Temple's bound for an excited level of H₇⁶⁺ as a piece of the square lattice

Nuclei 1–7, each of charge 1, are fixed in the xy plane at (0,0), (0,1), (0,2), (1,1), (2,0), (2,1) and (2,2), in units of 4. An electron in ℝ³, at distances r₁, …, r₇ from them, has H = −½Δ − 1/r₁ − … − 1/r₇ in atomic units. We enclose the lowest level E that transforms like x under D₂h, about the centroid, from a trial function's mean ⟨H⟩ and variance σ².

Bounds are rounded outwards (lower ones down, upper ones up), and gaps come from the printed numbers. Each basis's ⟨H⟩ and Eckart's numerator are rounded up, and ρ and Eckart's denominator down.

The point group D₂h makes the sites within {1,3,5,7} and {2,6} equivalent. The distances, which the sums use unrounded, are
site | to 1 | to 2 | to 3 | to 4 | to 5 | to 6 | to 7 | others' charge/distance, summed
1 | 0 | 4 | 8 | 5.66 | 8 | 8.94 | 11.3 | 0.877
2 | 4 | 0 | 4 | 4 | 8.94 | 8 | 8.94 | 1.10
4 | 5.66 | 4 | 5.66 | 0 | 5.66 | 4 | 5.66 | 1.21

All trial functions below have E's symmetry. If ρ is at most the next level of that symmetry, then ⟨(H−E)(H−ρ)⟩ ≥ 0, so E ≥ ⟨H⟩ − σ²/(ρ − ⟨H⟩) once ⟨H⟩ < ρ. Birman–Schwinger with N Sturmian shells on each of the 7 sites and a bounded tail certifies these floors under the first three such levels:
N | lowest | second | third | time
2 | −4.51 | −4.50 | −3.14 | 40 ms
4 | −2.44 | −2.43 | −1.66 | 40 ms
6 | −1.89 | −1.78 | −1.31 | 70 ms
8 | −1.72 | −1.54 | −1.22 | 0.1 s
12 | −1.65 | −1.40 | −1.18 | 0.8 s
16 | −1.628 | −1.373 | −1.166 | 5.4 s
So take ρ = −1.38.

As a first trial function u, add up
e^(−0.4rᵢ²) + e^(−2.5rᵢ²) for i = 1,3, and its negative for i = 5,7;
2e^(−0.08rᵢ²) + 10e^(−0.4rᵢ²) + 8e^(−2.5rᵢ²) for i = 2, and its negative for i = 6.
With T = −½Δ and V = T − H, normalized u has ⟨T⟩ = 0.465, ⟨V⟩ = 2.055, ‖Tu‖² = 0.777, 2⟨Tu,Vu⟩ = 3.079 and ⟨V²⟩ = 5.072. So ⟨H⟩ is in [−1.590, −1.589] and σ² = ‖Hu‖² − ⟨H⟩² ≈ 0.777 − 3.079 + 5.072 − 2.525, from unrounded integrals, is at most 0.245, which gives E ≥ −1.590 − 0.245/0.209 ≥ −2.77.

Now give each site Gaussians with exponents 0.008×2.5ʲ, j = 0–32 for s, 0–16 for p, 0–7 for d and 2–5 for f, and keep their combinations of that symmetry; the interval integrals take 45 s. Temple uses the Ritz vector, and Lehmann's bound is Temple's maximized over the basis, which grows in j or in angular momentum, whichever gives the smaller σ². The split is the percentage of σ² within 0.12 of a site, from 0.12 to 1.2, and beyond 1.2 (uncertified).
basis | size | ⟨H⟩ | σ² ≤ | split | Temple | Lehmann | its gap/(−E)
s, j≤4 | 10 | −1.546 | 0.260 | 34/53/13 | −3.12 | −2.85 | 81%
s, j≤7 | 16 | −1.600 | 0.207 | 81/14/5 | −2.55 | −2.31 | 44%
s, j≤11 | 24 | −1.602 | 0.0506 | 78/4/18 | −1.83 | −1.82 | 13%
s, j≤16 | 34 | −1.6020 | 0.0152 | 28/12/60 | −1.671 | −1.668 | 4.1%
sp, j≤16 | 102 | −1.6191 | 0.00518 | 74/5/21 | −1.641 | −1.640 | 1.3%
sp, j≤21 | 112 | −1.61912 | 0.00184 | 28/14/58 | −1.6269 | −1.6251 | 0.37%
spd, j≤21 | 152 | −1.61975 | 0.000557 | 73/5/22 | −1.6221 | −1.6219 | 0.13%
spd, j≤26 | 162 | −1.619750 | 0.000201 | 25/14/61 | −1.62059 | −1.62041 | 0.041%
spdf, j≤26 | 194 | −1.619796 | 5.71×10⁻⁵ | 73/7/20 | −1.62004 | −1.62001 | 0.013%
spdf, j≤32 | 206 | −1.6197969 | 2.04×10⁻⁵ | 24/20/56 | −1.619882 | −1.619857 | 0.0037%
In the last row Temple's bound is 2.04×10⁻⁵/0.240 ≈ 8.5×10⁻⁵ under ⟨H⟩, and beats the Sturmian floor −1.628.

Raising the top exponent from 4.9 to 191 divides σ² by 4.1 and lifts Temple's bound by 0.72, while the unrounded ⟨H⟩ moves by 0.002. A missing cusp costs variance in proportion to (charge × ψ)² at the site. The best ψ has |ψ| = 0.058 at {1,3,5,7}, |ψ| = 0.37 at {2,6} and |ψ| < 0.0001 at {4}, which, counting every site, predicts shares of 5%, 95% and <1%; within 0.12 of the sites, the row s, j≤7 has 4%, 96% and <1%.

Leaving out some of the 206 functions moves the two unrounded bounds as follows:
left out | ⟨H⟩ rises by | Lehmann falls by
j>11 | 7.3×10⁻⁶ | 0.13
exponents up to 0.02 | 2.5×10⁻⁷ | 2.9×10⁻⁶
p | 0.0011 | 0.0085
d | 0.00042 | 0.0024
f | 4.7×10⁻⁵ | 0.00039
those on {1,3,5,7} | 0.0039 | 0.0029
those on {2,6} | 0.088 | 0.16
those on {4} | 0.00042 | 0.0028

The second level's floor from N = 6, −1.78, is under E itself and can't serve as ρ. With ρ = −1.54 from N = 8, Temple's last gap would be 0.00026 in place of 8.5×10⁻⁵. Lehmann's method with two levels under ρ = −1.17 gives E ≥ −1.619829. Its floor for the second level of this symmetry, with the second Ritz value, puts that level in [−1.355730, −1.355672], which is [0.264066, 0.264157] above E. By Eckart's inequality, at most (⟨H⟩ − E)/(ρ − E) ≤ 3.3×10⁻⁵/0.239 ≤ 0.00014 of the last Ritz vector's squared norm lies outside the true state. Altogether −1.619829 ≤ E ≤ −1.6197969.